Temple's inequality for a three-term power-law potential in three dimensions

(a) A particle in three dimensions has H = −∇² + V with V = r²/20 + 4/r + 2/r² (ħ²/2m = 1). E₀ is its lowest energy. Enclose E₀ from the mean and variance of H in simple states, with a proved bound on the next level.
(b) As in (a), with V = r²/2 + 4/r + 2/r².
(c) As in (a), with V = r² + 4/r + 2/r².

Bounds are rounded outwards (lower ones down, upper ones up), and energy variances are rounded up. Gaps and percentages come from the rounded numbers as printed.

(a) The ground state has no node, so work among radial states. Here ∇²ψ = ψ″ + 2ψ′/r, with weight r².

Let E₁ be the next level in this sector. The isotonic potential V₀ = r²/36 + 2/r² has levels eₙ = (1/6)(4n + 5). Since
  r(V − V₀ − 4/3) = r³/45 − 4r/3 + 4 = (r − 9/2)²(r/45 + 71/360) + (1/360)(r − 3/2)² ≥ 0
min–max gives E₁ ≥ 3/2 + 4/3 = 17/6.

If E₁ ≥ ρ, then (H − E₀)(H − ρ) ≥ 0, so a state of mean energy η < ρ and variance σ² gives Temple's bounds η − σ²/(ρ − η) ≤ E₀ ≤ η. Take ρ = 17/6.

For ψ = φ = r⁵ e^(−3r/2), (H + 9/4)ψ = (r²/20 + 22/r − 28/r²)φ. Averaging over the normalized φ², ⟨rⁿ⁺¹⟩/⟨rⁿ⟩ = (n + 13)/3, so ⟨1/r⁴⟩ = 3/440, ⟨1/r³⟩ = 9/440, ⟨1/r²⟩ = 3/44, ⟨1/r⟩ = 1/4, ⟨r⟩ = 13/3, ⟨r²⟩ = 182/9 and ⟨r⁴⟩ = 14560/27. Then
  (ψ, (H + 9/4)ψ) = ⟨r²/20 + 22/r − 28/r²⟩ = 91/90 + 11/2 − 21/11 = 2278/495
  ‖(H + 9/4)ψ‖² = ⟨r⁴/400 + 11r/5 − 14/5 + 484/r² − 1232/r³ + 784/r⁴⟩ = 182/135 + 143/15 − 14/5 + 33 − 126/5 + 294/55 = 31522/1485
so η = −9/4 + 2278/495 = 4657/1980 and σ² = 31522/1485 − (2278/495)² < 0.0484. Thus E₀ ≥ 4657/1980 − 0.0484/(17/6 − 4657/1980) > 2.251.

So 2.251 ≤ E₀ ≤ 2.353, a gap of 24% of the zero-point energy (0.418). Numerically (uncertified) E₀ ≈ 2.3301. On the same scale the lower bound misses it by 19%, and the upper by 5.5%. With the numerical E₁ ≈ 3.153 for ρ, this state would give about 2.2916 (uncertified).

(b) The isotonic potential V₀ = 4r²/9 + 2/r² has levels eₙ = (2/3)(4n + 5). Since
  r(V − V₀ − 9/5) = r³/18 − 9r/5 + 4 = (r − 3)²(r/18 + 13/120) + (9/40)(r − 11/3)² ≥ 0
min–max gives E₁ ≥ 6 + 9/5 = 39/5.

Take ρ = 39/5.

For ψ = φ = r⁵ e^(−3r), (H + 9)ψ = (r²/2 + 40/r − 28/r²)φ. Averaging over the normalized φ², ⟨rⁿ⁺¹⟩/⟨rⁿ⟩ = (n + 13)/6, so ⟨1/r⁴⟩ = 6/55, ⟨1/r³⟩ = 9/55, ⟨1/r²⟩ = 3/11, ⟨1/r⟩ = 1/2, ⟨r⟩ = 13/6, ⟨r²⟩ = 91/18 and ⟨r⁴⟩ = 910/27. Then
  (ψ, (H + 9)ψ) = ⟨r²/2 + 40/r − 28/r²⟩ = 91/36 + 20 − 84/11 = 5897/396
  ‖(H + 9)ψ‖² = ⟨r⁴/4 + 40r − 28 + 1600/r² − 2240/r³ + 784/r⁴⟩ = 455/54 + 260/3 − 28 + 4800/11 − 4032/11 + 4704/55 = 660641/2970
so η = −9 + 5897/396 = 2333/396 and σ² = 660641/2970 − (5897/396)² < 0.684. Thus E₀ ≥ 2333/396 − 0.684/(39/5 − 2333/396) > 5.533.

So 5.533 ≤ E₀ ≤ 5.892, a gap of 26% of the zero-point energy (1.37). Numerically (uncertified) E₀ ≈ 5.8276. On the same scale the lower bound misses it by 22%, and the upper by 4.7%. With the numerical E₁ ≈ 8.491 for ρ, this state would give about 5.6283 (uncertified).

(c) The isotonic potential V₀ = 25r²/36 + 2/r² has levels eₙ = (5/6)(4n + 5). Since
  r(V − V₀ − 19/6) = 11r³/36 − 19r/6 + 4 = (r − 2)²(11r/36 + 2/9) + (r − 7/4)² + 7/144 ≥ 0
min–max gives E₁ ≥ 15/2 + 19/6 = 32/3.

Take ρ = 32/3.

For ψ = φ = r⁴ e^(−3r), (H + 9)ψ = (r² + 34/r − 18/r²)φ. Averaging over the normalized φ², ⟨rⁿ⁺¹⟩/⟨rⁿ⟩ = (n + 11)/6, so ⟨1/r⁴⟩ = 9/35, ⟨1/r³⟩ = 3/10, ⟨1/r²⟩ = 2/5, ⟨1/r⟩ = 3/5, ⟨r⟩ = 11/6, ⟨r²⟩ = 11/3 and ⟨r⁴⟩ = 1001/54. Then
  (ψ, (H + 9)ψ) = ⟨r² + 34/r − 18/r²⟩ = 11/3 + 102/5 − 36/5 = 253/15
  ‖(H + 9)ψ‖² = ⟨r⁴ + 68r − 36 + 1156/r² − 1224/r³ + 324/r⁴⟩ = 1001/54 + 374/3 − 36 + 2312/5 − 1836/5 + 2916/35 = 540007/1890
so η = −9 + 253/15 = 118/15 and σ² = 540007/1890 − (253/15)² < 1.24. Thus E₀ ≥ 118/15 − 1.24/(32/3 − 118/15) = 1559/210 > 7.42.

So 7.42 ≤ E₀ ≤ 7.87, a gap of 23% of the zero-point energy (1.96). Numerically (uncertified) E₀ ≈ 7.764. On the same scale the lower bound misses it by 18%, and the upper by 5.4%. With the numerical E₁ ≈ 11.56 for ρ, this state would give about 7.531 (uncertified).